One electron in B₂H₂¹¹⁺, with neighbouring nuclei 0.5 bohr apart

Nuclei of charges 1, 5, 5 and 1 are fixed in that order on a line, 0.5 bohr apart. In atomic units and in the continuum, an electron has h = −∇²/2 − Σ Zₖ/rₖ. Bound its lowest level E.

Final and intermediate bounds are rounded outwards (lower ones down, upper ones up), with their coefficients and those of P rounded in the safe direction. Gaps come from the printed bounds.

1. The united atom. With kinetic shares 1/12, 5/12, 5/12, 1/12, h is an average of atoms of charge 12, so E ≥ −12²/2 = −72.

2. One function on each nucleus. With K = (κ² − ∇²)/2, each 1/rₖ is K/κ on e^(−κrₖ) and at most K/(2κ) on its K-orthogonal complement (Coulomb Sturmians). In K's inner product their normalized overlap is S = (1 + κd)e^(−κd) at distance d. So h's nth level is at least −κ²/2 if Σ Zₖ + λₙ ≤ 2κ, where λₙ is the nth largest eigenvalue of SₖₗZₗ.
At κ = 8.68, S is at most 0.0697 (d = 0.5), 0.0017 (d = 1) and 0.0001 (d = 1.5), and λ₁ is at most the largest row sum with the weights 0.082, 1, 1, 0.082:
nuclei 1 and 4: 1 + (5·0.0697 + 5·0.0017 + 0.082·0.0001)/0.082 ≤ 5.354
nuclei 2 and 3: 5 + 5.082·0.0697 + 0.082·0.0017 ≤ 5.355
As 12 + 5.355 ≤ 2·8.68, E ≥ −8.68²/2 ≥ −37.68.

3. Sharing between pairs of nuclei. Take a charge 1 from each end of 1–3, 2–4 and a charge 4 from each end of 2–3, and share the kinetic energy in proportion to charge. That makes h an average of diatomics h′ with charges 6 and 6. Let R be a diatomic's length, and r₁ and r₂ the distances to its ends. Put ξ = (r₁ + r₂)/R, η = (r₂ − r₁)/R, x = η² and ψ = (ξ + c)^σ·e^(−pξ)P(x), with σ = 12R/(2p) − 1. Then h′ψ/ψ + 2p²/R² = (GP/P − f)/(2r₁r₂), where y = 1/(ξ + c),
f = σ[2pc + σ + 1 − 2(p(c² − 1) + cσ)y + (σ − 1)(c² − 1)y²] and GP = (1 − x)(p²P − 2P′ − 4xP″) + 4xP′.
By Barta's inequality, P > 0 and GP ≥ P·max f prove that h′ is at least −2p²/R². P comes from the power series, and a polynomial is nonnegative on [0, 1] if its coefficients' running sums are.
R = 1, p = 3.5: σ = 12/7 − 1 ≈ 0.71429, and c = 0.9 gives f ≤ 5.725 + 0.032y + 0.039y² ≤ 5.753 for 0 < y ≤ 1/1.9. P = 1 + 3.248x + 2.361x² + 0.759x³ + 0.141x⁴ has GP − 5.753P = 0.001 + 0.008256x + 0.001417x² − 0.009027x³ + 1.770327x⁴ − 1.72725x⁵, with running sums 0.001, 0.009256, 0.010673, 0.001646, 1.771973, 0.044723. So h′ ≥ −2·3.5²/1² ≥ −24.5.
R = 0.5, p = 2.04: σ = 6/4.08 − 1 ≈ 0.47059, and c = 0.9 gives f ≤ 2.421 − 0.033y + 0.048y² ≤ 2.421 for 0 < y ≤ 1/1.9. P = 1 + 0.87x + 0.21x² has GP − 2.421P = 0.0006 + 0.052722x + 0.944934x² − 0.873936x³, with running sums 0.0006, 0.053322, 0.998256, 0.12432. So h′ ≥ −2·2.04²/0.5² ≥ −33.30.
Hence E ≥ −(1/3)·24.5 − (2/3)·33.30 = −911/30 ≥ −30.37.

4. A ball around each nucleus. For any vector field F, −∇² ≥ div F − F². Take F outward, of size Z(1 − x²) with x = r/a, in disjoint balls of radius a, and zero outside. In a ball that leaves the potential −W, with W ≤ Z²(1 − x²)²/2 + 2Zx/a + Σ Zₖ/(dₖ − ax), summed over the other nuclei at distances dₖ. That sum is convex, so it lies below its chord. The resulting quartic is convex for x ≥ 0.6, and below that x² − x⁴/2 ≥ 0.82x². Outside the balls the attraction is harmonic, so it peaks on a surface, where it's below W. Hence E ≥ −max W.
Nuclei 1 and 4, a = 0.25: the chord runs from 5/0.5 + 5 + 1/1.5 ≤ 15.67 to 5/0.25 + 5/0.75 + 1/1.25 ≤ 27.47, so
W ≤ 16.17 + 19.8x − x² + x⁴/2 ≤ max(16.17 + 0.6·19.8 − 0.36·0.82, 35.47) = 35.47.
Nuclei 2 and 3, a = 0.25: the chord runs from 6/0.5 + 1 = 13 to 6/0.25 + 1/0.75 ≤ 25.34, so
W ≤ 25.5 + 52.34x − 25x² + 25x⁴/2 ≤ max(25.5 + 0.6·52.34 − 0.36·20.5, 65.34) = 65.34.
So E ≥ −65.34.

5. A trial state. Put e^(−s) at nucleus 2, with s = 5.2r. Its kinetic energy is (1/2)·5.2², and its potential is 5.2·v(s), with v = 1/s − (1/s + 1)e^(−2s).
Charge 5 at the centre: v = 1.
Charge 6 at distance 0.5: s = 2.6 and v ≥ 0.37697.
Charge 1 at distance 1: s = 5.2 and v ≥ 0.19227.
So E ≤ (1/2)·5.2² − 5.2·(5 + 6·0.37697 + 0.19227) ≤ −25.24.

Result: −30.37 ≤ E ≤ −25.24. Relative to the trial state's total binding, 25.24, the gaps are 185% (united atom), 49.3% (Sturmians), 20.3% (pairs of nuclei) and 159% (balls). A Gaussian basis gives −27.68 (uncertified), 2.69 above the lower bound and 2.44 below the upper. The nuclei repel by 35/0.5 + 10 + 1/1.5 ≥ 80.66, so the total is at least 50.29, above the −25/2 of separated nuclei.

Second case. Nuclei of charges 1, 5, 5 and 1 are fixed in that order on a line, 1.65 bohr apart.

1. The united atom. As in the last case.

2. A ball around each nucleus.
Nuclei 1 and 4, a = 0.825: the chord runs from 5/1.65 + 5/3.3 + 1/4.95 ≤ 4.748 to 5/0.825 + 5/2.475 + 1/4.125 ≤ 8.324, so
W ≤ 5.248 + 6.001x − x² + x⁴/2 ≤ max(5.248 + 0.6·6.001 − 0.36·0.82, 10.749) ≤ 10.75.
Nuclei 2 and 3, a = 0.825: the chord runs from 6/1.65 + 1/3.3 ≤ 3.940 to 6/0.825 + 1/2.475 ≤ 7.677, so
W ≤ 16.44 + 15.86x − 25x² + 25x⁴/2 ≤ max(16.44 + 15.86²/(4·20.5), 19.8) = 19.8.
So E ≥ −19.8.

3. A trial state. Put e^(−s) at nucleus 2, with s = 5r. Its kinetic energy is (1/2)·5², and its potential is 5·v(s), with v = 1/s − (1/s + 1)e^(−2s).
Charge 5 at the centre: v = 1.
Charge 6 at distance 1.65: s = 8.25 and v ≥ 0.12121.
Charge 1 at distance 3.3: s = 16.5 and v ≥ 0.060606.
So E ≤ (1/2)·5² − 5·(5 + 6·0.12121 + 0.060606) ≤ −16.43.

Result: −19.8 ≤ E ≤ −16.43. Relative to the trial state's total binding, 16.43, the gaps are 338% (united atom) and 20.5% (balls). The nuclei repel by 35/1.65 + 10/3.3 + 1/4.95 ≥ 24.44, so the total is at least 4.64, above the −25/2 of separated nuclei.

Third case. Nuclei of charges 1, 5, 5 and 1 are fixed in that order on a line, 3 bohr apart.

1. The united atom. As in the last case.

2. A ball around each nucleus.
Nuclei 1 and 4, a = 1.5: the chord runs from 5/3 + 5/6 + 1/9 ≤ 2.612 to 5/1.5 + 5/4.5 + 1/7.5 ≤ 4.578, so
W ≤ 3.112 + 3.300x − x² + x⁴/2 ≤ max(3.112 + 0.6·3.300 − 0.36·0.82, 5.912) ≤ 5.92.
Nuclei 2 and 3, a = 1.5: the chord runs from 6/3 + 1/6 ≤ 2.167 to 6/1.5 + 1/4.5 ≤ 4.223, so
W ≤ 14.667 + 8.723x − 25x² + 25x⁴/2 ≤ max(14.667 + 8.723²/(4·20.5), 10.89) ≤ 15.60.
So E ≥ −15.6.

3. A trial state. Put e^(−s) at nucleus 2, with s = 5r. Its kinetic energy is (1/2)·5², and its potential is 5·v(s), with v = 1/s − (1/s + 1)e^(−2s).
Charge 5 at the centre: v = 1.
Charge 6 at distance 3: s = 15 and v ≥ 0.066666.
Charge 1 at distance 6: s = 30 and v ≥ 0.033333.
So E ≤ (1/2)·5² − 5·(5 + 6·0.066666 + 0.033333) ≤ −14.66.

Result: −15.6 ≤ E ≤ −14.66. Relative to the trial state's total binding, 14.66, the gaps are 391% (united atom) and 6.4% (balls). The nuclei repel by 35/3 + 10/6 + 1/9 ≥ 13.44, so the total is at least −2.16, above the −25/2 of separated nuclei.